Proving the ground-state spin of an eight-site piece of the triangular lattice as the repulsion varies

The sites, with one orbital each, lie on a triangular grid:

 1   2   3   4
   5   6       7
     8

The 11 nearest-neighbour bonds are 1–2–3–4, 5–6, 1–5, 2–5, 2–6, 3–6, 4–7, 5–8 and 6–8. The Hamiltonian is H = −t Σ hᵢⱼ + U Σ nᵢ↑nᵢ↓, where hᵢⱼ = Σσ (c†ᵢσ cⱼσ + h.c.) hops along a bond. Here t = 1, so energies are in units of t.

E(S) is the finite model's lowest energy with six electrons and total spin S. Which spin is lowest at each point of 0.5 ≤ U ≤ 3?

Lower bounds are rounded down, intervals where the spin is proved are rounded inwards, and those that contain a crossing outwards. Percentages come from the printed intervals.

The one-electron levels are −3.270, −1.414, −0.618, −0.405, 0.808, 1.414, 1.618 and 1.868, so six free electrons close a shell below a gap of 0.213. Values on a grid prove nothing in between, but each E is a minimum of functions linear in U, and so is concave. It therefore lies above the chord through any two lower bounds, between their points, and below the straight line ⟨H(U)⟩ of any one trial state, whose slope is that state's number of doubly occupied sites. The lower bounds below come from verified Cholesky factorizations (the numbers of multiplets are 1176 for S = 0 and 1512 for S = 1; 7.6 s in all), and the lines from the lowest state at each point, rounded upwards.

U | E(0) ≥ | line above E(0) | E(1) ≥ | line above E(1) | other spins ≥
0.5 | −10.0459 | −10.5714 + 1.0513U | −9.9228 | −10.3707 + 0.8961U | −7.9141
1.5 | −9.1183 | −10.3364 + 0.8122U | −9.1108 | −10.2061 + 0.7303U | −7.4665
1.6 | −9.0382 | −10.3038 + 0.7911U | −9.0386 | −10.1818 + 0.7146U | −7.4262
1.7 | −8.9601 | −10.2699 + 0.7706U | −8.9679 | −10.1564 + 0.6992U | −7.3868
2 | −8.7378 | −10.1619 + 0.7121U | −8.7649 | −10.0734 + 0.6543U | −7.2729
3 | −8.1108 | −9.7607 + 0.5501U | −8.1793 | −9.7436 + 0.5215U | −6.9393

The lines above E(1) from U = 2 and 3 meet at U ≈ 2.4834, at a height of −8.4485. The nearest rival chord, under E(0), is at −8.4347 there and clears both ends too, so S = 1 on that whole interval. Between U = 1.5 and 1.6, the chord under E(1) minus the line −10.3364 + 0.8122U above E(0) goes from 0.0073 to −0.00172, which gives S = 0 from 1.5 up to 1.580. The points were chosen one at a time, each near the middle of a long stretch that was still open. Using every interval's chords and the lines from its two ends, they decide this much:

point added | proved | share of the range left open
0.5 and 3 | S = 0 on (0.5, 0.84); S = 1 on (2.73, 3) | 76%
2 | S = 0 on (0.5, 0.94); S = 1 on (1.88, 3) | 38%
1.5 | S = 0 on (0.5, 1.56); S = 1 on (1.75, 3) | 7.6%
1.7 | S = 0 on (0.5, 1.57); S = 1 on (1.62, 3) | 2.0%
1.6 | S = 0 on (0.5, 1.5918); S = 1 on (1.5973, 3) | 0.22%

The singlet and the triplet cross somewhere in 1.5918 ≤ U ≤ 1.5973. At U = 1.6 their lines' slopes are 0.7911 and 0.7146, so raising U favours the triplet.